Bosons with three-body repulsion on the chain of fused hexagons at filling 1

Each site of the infinite chain of fused hexagons (two legs ABAB…, with rungs between the A sites) holds any number of bosons, n = b†b. An A site (1/2 of all) has 2 leg bonds and 1 rung bond, and a B site has 2 leg bonds.
H = −Σ_leg K_ij − 2 Σ_rung K_ij + Σ u_i, with K_ij = b_i†b_j + h.c. and u = −½n(n − 1) + n(n − 1)(n − 2).
Bound e, the lowest energy per site at mean density ⟨n⟩ = 1.

Bounds and percentage ranges are rounded outwards (lower ends down, upper ends up). Gaps and other percentages come from the printed numbers.

Anderson's bound writes H as a sum of overlapping cluster Hamiltonians h, each at least its lowest level. A chemical potential handles the density: replacing u by v = u + 3n shifts e by 3. Each h conserves N = Σ n, so small N can be diagonalized (levels at or near the minimum are rounded down, to certified floors). For the tail of large N, h is bounded by a sum of one-site floors, since ±K_ij ≤ n_i + n_j.
A leg bond, from A to B, has h = −K₁₂ + ¼v₁ + ½v₂. On |0, 2⟩, |1, 1⟩, |2, 0⟩ it is [5/2, −√2, 0; −√2, 9/4, −√2; 0, −√2, 5/4]. For N = 0…4 the lowest levels are 0, 0.057, −0.0592, 0.151, 0.777. For whole n the floor is 0.25n³ − 0.875n² + 0.375n ≥ n − 3 on A and 0.5n³ − 1.75n² + 1.75n ≥ n − 1.5 on B, so h ≥ N − 4.5, which is at least 0.5 from N = 5 on.
A rung bond has h = −2K₁₂ + ½(v₁ + v₂). On |1, 1⟩, |2, 0⟩ (symmetrized) it is [3, −4; −4, 5/2]. For N = 0…4 the lowest levels are 0, −0.5, −1.258, −1.5826, −1.213. For whole n the floor is 0.5n³ − 1.75n² + 0.75n ≥ 1.5n − 4.5 on each end, so h ≥ 1.5N − 9, which is at least −1.5 from N = 5 on.
So e ≥ −3 − 0.0592 + 1/4 × (−1.5826) ≥ −3.455.

For the star of bonds around an A site, let h be 0.75u + 1.85n at the centre, plus the mean of u + 2.54n − 2K over its 2 leg neighbours, plus 0.25u + 0.69n − K for its rung neighbour. For N = 0…9 the lowest levels are 0, −0.349, −0.867, −1.248, −1.449, −1.438, −1.197, −0.682, 0.206, 1.631. For whole n the floor is 0.75n³ − 2.625n² + 0.725n ≥ 2n − 7.2 on the centre, 0.5n³ − 1.75n² + 1.52n ≥ 2n − 3.96 on each of 2 tips and 0.25n³ − 0.875n² + 0.315n ≥ 2n − 6.18 on one tip, so h ≥ 2N − 21.3, which is at least −1.3 from N = 10 on. The stars add up to H with u replaced by u + 2.54n, so e ≥ −2.54 + 1/2 × (−1.449) ≥ −3.265.

Trial states bound e from above. The best Gutzwiller product of one-site states that was found has probabilities P(0), P(1), … ≈ 0.210, 0.392, 0.320, 0.074, 0.004, <0.001, … with |⟨b⟩| = 1.09 on A, and 0.460, 0.368, 0.156, 0.016, <0.001, … with |⟨b⟩| = 0.84 on B. From its unrounded amplitudes, on-site energy −0.059 and hopping −3.025 give e ≤ −3.084. Products of clusters of 2 and 1 sites, holding all the rung bonds, give −3.116. Matrix-product states of bond dimension 2, 4, 8 and 12 give −3.142, −3.160, −3.164 and −3.165.

In the table, a cluster's bonds first have equal weights within a class, each with its share of its ends. Then each u, n and bond gets its own weight. The chemical potential is optimized for every entry. Sectors up to the listed N (lower for a row's smaller clusters) are certified one by one, on symmetric states, which hold the lowest level by Perron–Frobenius. A double star is a bond and every bond that touches it. Gaps from the reweighted bounds to −3.165 are relative to T = 3.07, the size of the hopping energy in the matrix-product state.
clusters | sites | N ≤ | states in the largest sector | e ≥ (equal) | e ≥ (reweighted) | gap | seconds
bonds | 2, 2 | 24 | 25 | −3.452 | −3.371 | 6.7% | 0.4
stars | 4, 3 | 10 | 161 | −3.284 | −3.265 | 3.3% | 0.5
double stars | 5, 6 | 15 | 2508 | −3.229 | −3.213 | 1.6% | 2
hexagons | 6 | 15 | 3936 | −3.215 | −3.215 | 1.6% | 0.4

Once averaged over the lattice's symmetries, a state has the same ⟨n⟩, ⟨u⟩ and ⟨K⟩ throughout each class, and reweighting exploits that. The optimum of the equally weighted double stars has these uncertified averages:
part | averages | its best share of the class's u or K
α: 1 B site of degree 2 | ⟨n⟩ = 0.74, ⟨u⟩ = −0.12 | 0.02
β: 1 A site of degree 3 | ⟨n⟩ = 1.37, ⟨u⟩ = −0.08 | 0.01
γ: 1 B site of degree 1 | ⟨n⟩ = 0.73, ⟨u⟩ = −0.12 | 0.01
δ: 1 A site of degree 1 | ⟨n⟩ = 1.52, ⟨u⟩ = −0.05 | 0.01
ε: 1 A site of degree 1 | ⟨n⟩ = 1.35, ⟨u⟩ = −0.23 | <0.01
1 leg bond α–β | ⟨K⟩ = 1.90 | 0.01
1 leg bond β–γ | ⟨K⟩ = 1.94 | 0.01
1 rung bond β–δ | ⟨K⟩ = 2.79 | 0.01
1 leg bond α–ε | ⟨K⟩ = 1.94 | 0.01
ζ: 2 A sites of degree 3 | ⟨n⟩ = 1.27, ⟨u⟩ = −0.12 | 0.98
η: 4 B sites of degree 1 | ⟨n⟩ = 0.62, ⟨u⟩ = −0.09 | 0.97
4 leg bonds ζ–η | ⟨K⟩ = 1.73 | 0.97
1 rung bond ζ–ζ | ⟨K⟩ = 2.44 | 0.99
After reweighting, and leaving out any cluster whose bonds get almost no weight, ⟨u⟩ = −0.10 on B sites, ⟨u⟩ = −0.10 on A sites, ⟨K⟩ = 1.84 on leg bonds and ⟨K⟩ = 2.54 on rung bonds. Leaving the weights of n, of u or of the bonds unoptimized gives −3.223, −3.221 or −3.223. With all weights free, also making equivalent sites agree on every P(n) up to n = 4 adds nothing visible. Thus −3.213 ≤ e ≤ −3.165, and the Gutzwiller bound is too high by 2.6% to 4.3% of T.

With the hopping scaled by s, using reweighted double stars:
s | e ≥ | Gutzwiller e ≤ | its largest |⟨b⟩|
1/4 | −0.955 | −0.911 | 0.99
1/2 | −1.681 | −1.602 | 1.05
3/4 | −2.440 | −2.334 | 1.07
5/4 | −3.995 | −3.845 | 1.10
3/2 | −4.782 | −4.614 | 1.11
2 | −6.366 | −6.166 | 1.13
As e is concave in s, the true hopping energy at s = 1 is at least (−6.366 + 3.165)/1 = −3.201 and at most (−3.165 + 1.681)/0.5 = −2.968.